Order of two Bloch levels at T in an orthorhombic lattice with space group Pnna

A particle in the infinite continuum has H = −∇² + V, with

V = −0.8 C₁ + 0.8 C₂ + 0.8 C₃
C₁ = cos y cos z
C₂ = cos x sin y sin z
C₃ = sin x cos y sin 2z

The coordinates are the phases bᵢ·r of the cell's reciprocal basis, so ∇² = ∂x² + 1.5∂y² + 0.5∂z², with energies in units of ħ²b₁²/2m. Reciprocal vectors G = (h, j, l) have integer entries, and |G|² = h² + 1.5j² + 0.5l².

At Bloch vector k = (0, 1/2, 1/2), sector A is even under (x, y, z) → (−x, −y, −z), and odd under (−x + π, −y, z). Sector B is odd under (−x, y + π, z + π) and (−x, −y, −z). Bound their lowest levels, E_A and E_B, and Δ = E_B − E_A.

Bounds are rounded outwards (lower ones down, upper ones up), and each term in a sum's upper bound is rounded up. Percentages, and bounds on Δ for this V, come from the printed numbers.

Term by term V ≥ −(0.8×1 + 0.8×1 + 0.8×1) = −2.4, and subdividing the cell proves V ≥ v = −1.41.

Sector A has symmetrized waves of kinetic energy 0.5, 1.5, 1.5, …, of which 16 are needed.

function | kinetic energy t | mean square
f₁ = sin(y/2) sin(z/2) | 0.5 | 1/4
f₂ = cos(x + y/2) cos(z/2) | 1.5 | 1/4
f₃ = cos(x − y/2) cos(z/2) | 1.5 | 1/4
f₄ = sin(y/2) sin(3z/2) | 1.5 | 1/4
f₅ = cos(x + y/2) cos(3z/2) | 2.5 | 1/4
f₆ = cos(x − y/2) cos(3z/2) | 2.5 | 1/4
f₇ = sin(3y/2) sin(z/2) | 3.5 | 1/4
f₈ = cos(x + 3y/2) cos(z/2) | 4.5 | 1/4
f₉ = cos(x + y/2) cos(5z/2) | 4.5 | 1/4
f₁₀ = cos(x − y/2) cos(5z/2) | 4.5 | 1/4
f₁₁ = cos(x − 3y/2) cos(z/2) | 4.5 | 1/4
f₁₂ = sin(3y/2) sin(3z/2) | 4.5 | 1/4
f₁₃ = cos(x + 3y/2) cos(3z/2) | 5.5 | 1/4
f₁₄ = cos(x − 3y/2) cos(3z/2) | 5.5 | 1/4
f₁₅ = cos(x + 3y/2) cos(5z/2) | 7.5 | 1/4
f₁₆ = cos(x − 3y/2) cos(5z/2) | 7.5 | 1/4

C₁f₁ = (1/4) f₁ − (1/4) f₄ − (1/4) f₇ + (1/4) f₁₂
C₂f₁ = (1/8) f₂ + (1/8) f₃ − (1/8) f₅ − (1/8) f₆ − (1/8) f₈ − (1/8) f₁₁ + (1/8) f₁₃ + (1/8) f₁₄
C₃f₁ = (1/8) f₅ − (1/8) f₆ − (1/8) f₉ + (1/8) f₁₀ − (1/8) f₁₃ + (1/8) f₁₄ + (1/8) f₁₅ − (1/8) f₁₆
Vf₁ = −0.2 f₁ + 0.1 f₂ + 0.1 f₃ + 0.2 f₄ − 0.2 f₆ + 0.2 f₇ − 0.1 f₈ − 0.1 f₉ + 0.1 f₁₀ − 0.1 f₁₁ − 0.2 f₁₂ + 0.2 f₁₄ + 0.1 f₁₅ − 0.1 f₁₆

So f₁ has energy θ = 0.5 − 0.2 = 0.3, and squared couplings (after normalization) w₂ = 0.1² = 0.01, w₃ = 0.1² = 0.01, w₄ = 0.2² = 0.04, w₆ = 0.2² = 0.04, w₇ = 0.2² = 0.04, w₈ = 0.1² = 0.01, w₉ = 0.1² = 0.01, w₁₀ = 0.1² = 0.01, w₁₁ = 0.1² = 0.01, w₁₂ = 0.2² = 0.04, w₁₄ = 0.2² = 0.04, w₁₅ = 0.1² = 0.01 and w₁₆ = 0.1² = 0.01. W = V − v is nonnegative with mean 1.21 in f₁, so Cauchy–Schwarz gives W ≥ |Wf₁⟩⟨Wf₁|/⟨f₁, Wf₁⟩ (Aronszajn). This rank-one term lifts the lowest level of −∇² + v from −0.91 to at least E, for any E between that and the next level, 0.09, at which Σ w/(t + v − E) ≤ 1.21²/(E + 0.91) − 1.21. At E = −0.06 the left side is 0.06/0.15 + 0.04/1.15 + 0.04/2.15 + 0.08/3.15 + 0.04/4.15 + 0.02/6.15 ≤ 0.400 + 0.035 + 0.019 + 0.026 + 0.010 + 0.004 = 0.494 and the right is at least 0.512, so E_A ≥ −0.06. V averages 0 in f₄, so f₁ + u f₄ has energy (0.3 + 0.4 u + 1.5 u²)/(1 + u²), and u = −0.16 gives E_A ≤ 0.27.

Sector B starts at t = 0.5, 1.5, 1.5, …, of which twelve are needed.

function | t | mean square
g₁ = sin(y/2 + z/2) | 0.5 | 1/2
g₂ = cos x sin(y/2 + z/2) | 1.5 | 1/4
g₃ = sin(y/2 − 3z/2) | 1.5 | 1/2
g₄ = sin x cos(y/2 + 3z/2) | 2.5 | 1/4
g₅ = cos x sin(y/2 − 3z/2) | 2.5 | 1/4
g₆ = sin(3y/2 − z/2) | 3.5 | 1/2
g₇ = cos x sin(3y/2 − z/2) | 4.5 | 1/4
g₈ = sin x cos(y/2 − 5z/2) | 4.5 | 1/4
g₉ = sin(3y/2 + 3z/2) | 4.5 | 1/2
g₁₀ = cos x sin(3y/2 + 3z/2) | 5.5 | 1/4
g₁₁ = sin x cos(3y/2 − 3z/2) | 5.5 | 1/4
g₁₂ = sin x cos(3y/2 + 5z/2) | 7.5 | 1/4

C₁g₁ = −(1/4) g₁ − (1/4) g₃ + (1/4) g₆ + (1/4) g₉
C₂g₁ = (1/4) g₂ − (1/4) g₅ + (1/4) g₇ − (1/4) g₁₀
C₃g₁ = (1/4) g₄ − (1/4) g₈ + (1/4) g₁₁ − (1/4) g₁₂
Vg₁ = 0.2 g₁ + 0.2 g₂ + 0.2 g₃ + 0.2 g₄ − 0.2 g₅ − 0.2 g₆ + 0.2 g₇ − 0.2 g₈ − 0.2 g₉ − 0.2 g₁₀ + 0.2 g₁₁ − 0.2 g₁₂

Here θ = 0.5 + 0.2 = 0.7, and w₂ = 0.2²/2 = 0.02, w₃ = 0.2² = 0.04, w₄ = 0.2²/2 = 0.02, w₅ = 0.2²/2 = 0.02, w₆ = 0.2² = 0.04, w₇ = 0.2²/2 = 0.02, w₈ = 0.2²/2 = 0.02, w₉ = 0.2² = 0.04, w₁₀ = 0.2²/2 = 0.02, w₁₁ = 0.2²/2 = 0.02 and w₁₂ = 0.2²/2 = 0.02. Now W has mean 1.61, and E = 0.03 lies between −0.91 and 0.09. The sum is 0.06/0.06 + 0.04/1.06 + 0.04/2.06 + 0.08/3.06 + 0.04/4.06 + 0.02/6.06 ≤ 1.000 + 0.038 + 0.020 + 0.027 + 0.010 + 0.004 = 1.099, against 1.61²/0.94 − 1.61 ≥ 1.147, so E_B ≥ 0.03. V averages 0 in g₃, so g₁ + u g₃ has energy (0.7 + 0.4 u + 1.5 u²)/(1 + u²), and u = −0.24 gives E_B ≤ 0.66.

So far −0.24 ≤ Δ ≤ 0.72, which leaves the order open. Now let P project on a sector's n functions of least kinetic energy, listed above or not. Ritz's upper bound ignores the rest. Schur's lower bound keeps the couplings to them, but lowers V to −1.41 among them. Aronszajn's lowers W = V + 1.41 ≥ 0 to WP(PWP)⁻¹PW, and also bounds the second level, which Temple's inequality needs.

sector | n | Ritz (upper) | Schur | Aronszajn | Temple | (upper − best lower)/splitting | time
A | 1 | 0.30 | −0.11 | −0.06 | no bound | 99% | 4 ms
A | 4 | 0.254 | 0.150 | 0.161 | −0.057 | 26% | 3 ms
A | 15 | 0.205 | 0.187 | 0.188 | 0.121 | 4.7% | 5 ms
A | 35 | 0.19209 | 0.19172 | 0.19173 | 0.18837 | 0.099% | 8 ms
A | 77 | 0.191785 | 0.191767 | 0.191767 | 0.191510 | 0.0050% | 15 ms
A | 170 | 0.19176896 | 0.19176892 | 0.19176892 | 0.19176810 | 1.1×10⁻⁵% | 55 ms
B | 1 | 0.70 | −0.01 | 0.03 | no bound | 184% | 4 ms
B | 4 | 0.63 | 0.46 | 0.48 | −0.02 | 41% | 4 ms
B | 15 | 0.567 | 0.551 | 0.552 | 0.457 | 4.1% | 5 ms
B | 35 | 0.55574 | 0.55523 | 0.55524 | 0.54777 | 0.14% | 8 ms
B | 77 | 0.555317 | 0.555300 | 0.555300 | 0.554892 | 0.0047% | 16 ms
B | 170 | 0.55530166 | 0.55530161 | 0.55530161 | 0.55529995 | 1.4×10⁻⁵% | 56 ms

Hence 0.36353265 ≤ Δ ≤ 0.36353274, and A is lower. Among all the levels at this k (uncertified), E_A is shared by bands 1 and 2 and E_B is shared by bands 3 and 4.

First-order perturbation theory gives Δ = 0.4. Second order gives 0.3 − 0.06/1 − 0.04/2 − 0.04/3 − 0.08/4 − 0.04/5 − 0.02/7 ≈ 0.1758 for A, which is provably too low, by about 4.4% of |Δ|. For B it gives 0.7 − 0.06/1 − 0.04/2 − 0.04/3 − 0.08/4 − 0.04/5 − 0.02/7 ≈ 0.5758, which is provably too high, by about 5.6% of |Δ|.

With λV in place of V, second order predicts Δ ≈ 0.4 λ.

λ | predicted | certified Δ
−1 | −0.400 | [−0.364, −0.363]
0.25 | 0.100 | [0.0994, 0.0995]
0.5 | 0.200 | [0.195, 0.196]
1 | 0.400 | [0.363, 0.364]
2 | 0.800 | [0.530, 0.531]
4 | 1.60 | [0.443, 0.444]